Ising triangular-lattice fragment of five spins with a uniform cavity mode

With Pauli matrices X, Y, Z, and no cut-off on the quanta, whose energy is the unit,
H = h + a†a + gV(a + a†), g = 0.2,
h = 0.5(X₁ + X₂ + X₃ + X₄ + X₅) − 0.25(Z₁Z₂ + Z₁Z₃ + Z₂Z₃ + Z₂Z₄ + Z₂Z₅ + Z₃Z₄ + Z₄Z₅),
V = Z₁ + Z₂ + Z₃ + Z₄ + Z₅.
Enclose the lowest energy E.

Bounds are rounded outwards (lower ones down, upper ones up). Gaps come from the printed numbers.

h has the lowest level −2.821. With |A|² = A†A, dropping |a + gV|² leaves h − 0.04V² ≥ −3.452, where
V² = 5 + 2(Z₁Z₂ + Z₁Z₃ + Z₁Z₄ + Z₁Z₅ + Z₂Z₃ + Z₂Z₄ + Z₂Z₅ + Z₃Z₄ + Z₃Z₅ + Z₄Z₅).
The bound ignores the commutators
C = [h, V] = −i(Y₁ + Y₂ + Y₃ + Y₄ + Y₅),
D = [V, C] = −2(X₁ + X₂ + X₃ + X₄ + X₅),
C†C = 5 + 2(Y₁Y₂ + Y₁Y₃ + Y₁Y₄ + Y₁Y₅ + Y₂Y₃ + Y₂Y₄ + Y₂Y₅ + Y₃Y₄ + Y₃Y₅ + Y₄Y₅).

Eigenstates have ⟨[H, Va]⟩ = ⟨(C − V)a − gV²⟩ = 0. Adding cg times this and its adjoint turns the square into |a + g(1 − c)V − gcC|², and leaves h − g²[(1 + c²)V² − c(1 − c)D + c²C†C]. Its lowest level, a lower bound on E for any c, is at least −3.446 at c = 0.03, −3.443 at 0.05, −3.439 at 0.1, −3.440 at 0.15 and −3.448 at 0.2 (near the best of eleven values tried, 10 ms in all). For c = 0.1 the operator is
h − 0.0404V² + 0.0036D − 0.0004C†C = −0.204 + 0.4928(X₁ + X₂ + X₃ + X₄ + X₅) − 0.0008(Y₁Y₂ + Y₁Y₃ + Y₁Y₄ + Y₁Y₅ + Y₂Y₃ + Y₂Y₄ + Y₂Y₅ + Y₃Y₄ + Y₃Y₅ + Y₄Y₅) − 0.3308(Z₁Z₂ + Z₁Z₃ + Z₂Z₃ + Z₂Z₄ + Z₂Z₅ + Z₃Z₄ + Z₄Z₅) − 0.0808(Z₁Z₄ + Z₁Z₅ + Z₃Z₅).

The adiabatic bound works with the coordinate q = (a + a†)/2 instead. The zero-point energy of an oscillator of frequency κ gives a†a ≥ (1 − κ²)q² − (1 − κ)/2, and what is left can be minimized at each q. The lowest level of h + 0.4qV is concave in q, so it lies above its chords, and its slope is at most 2 in size. At q = 0, ±0.2, …, ±1.2 it is at least −2.822, −3.002, −3.301, −3.628, −3.971, −4.323, −4.683. With κ = 0.3 the worst piece is −2.563 − 1.76q + 0.91q² − 0.35, at q ≈ 0.967, so E ≥ −3.764. A finer and wider grid gives −3.763 at κ = 0.25, and a coherent state at q = 0.9 gives E ≤ −3.335.

Ritz gives −3.167 with 1 quantum, −3.307 with 2, −3.3752 with 4 and −3.3798182 with 8. From below, E ≥ x if every 32×32 pivot Fₙ = h + n − x − (n + 1)g²VFₙ₊₁⁻¹V is positive, where a completed square shows Fₙ ≥ n/2 for large n. With that and Ritz at 17 quanta, E is in [−3.3798203, −3.3798202] (30 ms). Relative to the shift from h's level (≈ 0.559) the gaps are 13% (square), 11% (commutator) and 69% (adiabatic).

uncertified means | h | V² | D | C†C
lowest level at c = 0 | −2.72 | 18.38 | 6.03 | 2.27
at c = 0.1 | −2.71 | 18.63 | 5.91 | 2.34
Ritz state, with ⟨a†a⟩ ≈ 0.68 | −2.62 | 19.39 | 5.31 | 3.77

As g varies, with the lower bounds on the left:
g | square | commutator (c) | adiabatic (κ) | E | coherent state
0.05 | −2.854 | −2.852 (0.2) | −2.912 (0.85) | [−2.847, −2.846] | −2.821
0.1 | −2.957 | −2.951 (0.15) | −3.115 (0.65) | [−2.929, −2.928] | −2.845
0.15 | −3.149 | −3.138 (0.15) | −3.393 (0.45) | [−3.094, −3.093] | −3.020
0.2 | −3.452 | −3.439 (0.1) | −3.763 (0.25) | [−3.380, −3.379] | −3.335
0.3 | −4.473 | −4.462 (0.05) | −4.867 (0.1) | [−4.411, −4.410] | −4.395
0.4 | −6.077 | −6.068 (0.05) | −6.509 (0.05) | [−6.032, −6.031] | −6.021